Handy–Bessis bounds for a superconducting island with Josephson energy −6 cos φ + 2 cos 3φ

A superconducting island has H = 4n² + V in units of its charging energy e²/2C, with V = −6 cos φ + 2 cos 3φ. The phase φ has period 2π, and n = −i d/dφ counts Cooper pairs, with no cut-off. V has local minima of −5.66 at φ ≈ ±0.785; a local minimum of 4.00 at φ = π; a local maximum of −4.00 at φ = 0; local maxima of 5.66 at φ ≈ ±2.36. Bound the lowest level, E₀.

Bounds, including derived ones, are rounded outwards (lower ones down, upper ones up). Widths come from the printed numbers.

The lowest state has no node, so cₜ = ∫ψ cos tφ dφ are the moments of a positive measure. For a test function h, (H − E)h = R with
  R = −4h″ + (−6 cos φ + 2 cos 3φ − E)h.
At E = E₀, ∫Rψ dφ = 0. Taking h = cos tφ gives
  cₜ₊₃ − 3cₜ₊₁ + [4t² − E]cₜ − 3cₜ₋₁ + cₜ₋₃ = 0
With c₀ = 1, in terms of E, c₁ and c₂,
  c₃ = 0.5E + 3c₁
  c₄ = 3 − 4c₁ + Ec₁ + 2c₂
  c₅ = 1.5E + 11c₁ − 16c₂ + Ec₂
  c₆ = 8 − 18E + 0.5E² − 120c₁ + 6Ec₁ + 9c₂
  c₇ = −192 + 9E + 297c₁ − 68Ec₁ + E²c₁ − 176c₂ + 5Ec₂

Their Toeplitz matrix must be positive. Where that fails, some h has R > 0, which the integral above forbids at E₀. At E = −4.5,
  h = 1.6 + cos φ
  h″ = −cos φ
  R = 4.2 − 1.1 cos φ − 2 cos 2φ + 3.2 cos 3φ + cos 4φ
R is positive, with minimum 0.11 at φ ≈ ±0.838. As h > 0 too, the local energy E + R/h exceeds E, and E₀ > −4.5 (Barta).
At E = −2.83,
  h = 2433 + 2160 cos φ + 215 cos 2φ − 110 cos 3φ − 40 cos 4φ − cos 5φ
  h″ = −2160 cos φ − 860 cos 2φ + 990 cos 3φ + 640 cos 4φ + 25 cos 5φ
  R = 295.39 − 315.2 cos φ + 57.45 cos 2φ + 69.7 cos 3φ − 180.2 cos 4φ + 232.17 cos 5φ − 107 cos 6φ − 40 cos 7φ − cos 8φ
R is positive, with minimum 9.5 at φ ≈ ±0.803. Also h > 0, so E₀ > −2.83.
At E = −1.7,
  h = −28 − 30 cos φ − 3 cos 2φ + cos 3φ
  h″ = 30 cos φ + 12 cos 2φ − 9 cos 3φ
  R = 43.4 + 3 cos φ + 3.9 cos 2φ − 9.3 cos 3φ − 33 cos 4φ − 3 cos 5φ + cos 6φ
R is positive, with minimum 5.3 at φ ≈ ±1.60. Here h < 0, so the local energy E + R/h is below E, and E₀ < −1.7.
At E = −2.74,
  h = −2270 − 2140 cos φ − 202 cos 2φ + 100 cos 3φ + 40 cos 4φ + cos 5φ
  h″ = 2140 cos φ + 808 cos 2φ − 900 cos 3φ − 640 cos 4φ − 25 cos 5φ
  R = 300.2 − 359.6 cos φ + 195.52 cos 2φ − 180 cos 3φ + 226.6 cos 4φ − 219.26 cos 5φ + 97 cos 6φ + 40 cos 7φ + cos 8φ
R is positive, with minimum 14 at φ ≈ ±0.412. Here h < 0, so the local energy E + R/h is below E, and E₀ < −2.74.
The table has the best bounds found as more moments are used, each with an exactly checked h. Diagonalization guides the search for E. The interval's width is relative to the first excitation energy, E₁ − E₀ ≈ 5.54.

moments up to | largest parity block | E₀ | width | seconds
harmonic 4 | 3 | [−4.4, 0.1] | 0.81 | 0.03
harmonic 6 | 4 | [−3.4, −2.0] | 0.25 | 0.03
harmonic 8 | 5 | [−2.818, −2.752] | 0.012 | 0.03
harmonic 10 | 6 | [−2.7859, −2.7845] | 2.5×10⁻⁴ | 0.04
harmonic 12 | 7 | [−2.785256, −2.785155] | 1.8×10⁻⁵ | 0.04
harmonic 14 | 8 | [−2.7852061, −2.7852049] | 2.2×10⁻⁷ | 0.05

Perturbation theory about the free island multiplies its lowest state by 1 + h₁ + h₂ + …, with
  h₁ = (27 cos φ − cos 3φ)/18
  h₂ = (918 cos 2φ − 135 cos 4φ + 2 cos 6φ)/5184
Its energy term vanishes at orders 3 and 5. Its partial sums, of the terms as rounded, compare with the best bounds on E₀ as follows.

order | energy term | sum | (sum − nearer bound)/(E₁ − E₀)
0 and 1 | 0 | 0 | 0.50
2 | −41/9 ≈ −4.56 | −4.56 | −0.32
4 | ≈ 4.86 | 0.30 | 0.56
6 | ≈ −10.61 | −10.31 | −1.4

Let E* be the lowest level for V = −3 cos φ + 2 cos 3φ. With test functions h,
  R = −4h″ + (−3 cos φ + 2 cos 3φ − E)h
  cₜ₊₃ − 1.5cₜ₊₁ + [4t² − E]cₜ − 1.5cₜ₋₁ + cₜ₋₃ = 0
  c₃ = 0.5E + 1.5c₁
  c₄ = 1.5 − 4c₁ + Ec₁ + 0.5c₂
  c₅ = 0.75E + 2.75c₁ − 16c₂ + Ec₂
At E = −1.03,
  h = 93000 + 55000 cos φ + 1300 cos 2φ − 5000 cos 3φ − 1000 cos 4φ − cos 5φ
  h″ = −55000 cos φ − 5200 cos 2φ + 45000 cos 3φ + 16000 cos 4φ + 25 cos 5φ
  R = 8290 − 4000 cos φ + 2138 cos 2φ + 400 cos 3φ − 2528.5 cos 4φ + 2698.97 cos 5φ − 4998.5 cos 6φ − 1000 cos 7φ − cos 8φ
R is positive, with minimum 1000 at φ = 0. Also h > 0, so E* > −1.03.
At E = −0.9,
  h = −93000 − 58000 cos φ − 1300 cos 2φ + 5000 cos 3φ + 1000 cos 4φ + cos 5φ
  h″ = 58000 cos φ + 5200 cos 2φ − 45000 cos 3φ − 16000 cos 4φ − 25 cos 5φ
  R = 8300 − 3550 cos φ − 469 cos 2φ − 1050 cos 3φ − 601.5 cos 4φ − 2699.1 cos 5φ + 4998.5 cos 6φ + 1000 cos 7φ + cos 8φ
R is positive, with minimum 810 at φ ≈ ±0.418. Here h < 0, so the local energy E + R/h is below E, and E* < −0.9.
Moments up to harmonic 14 put E* in [−0.9654630, −0.9654611], and E* − E₀ in [1.8197419, 1.8197450].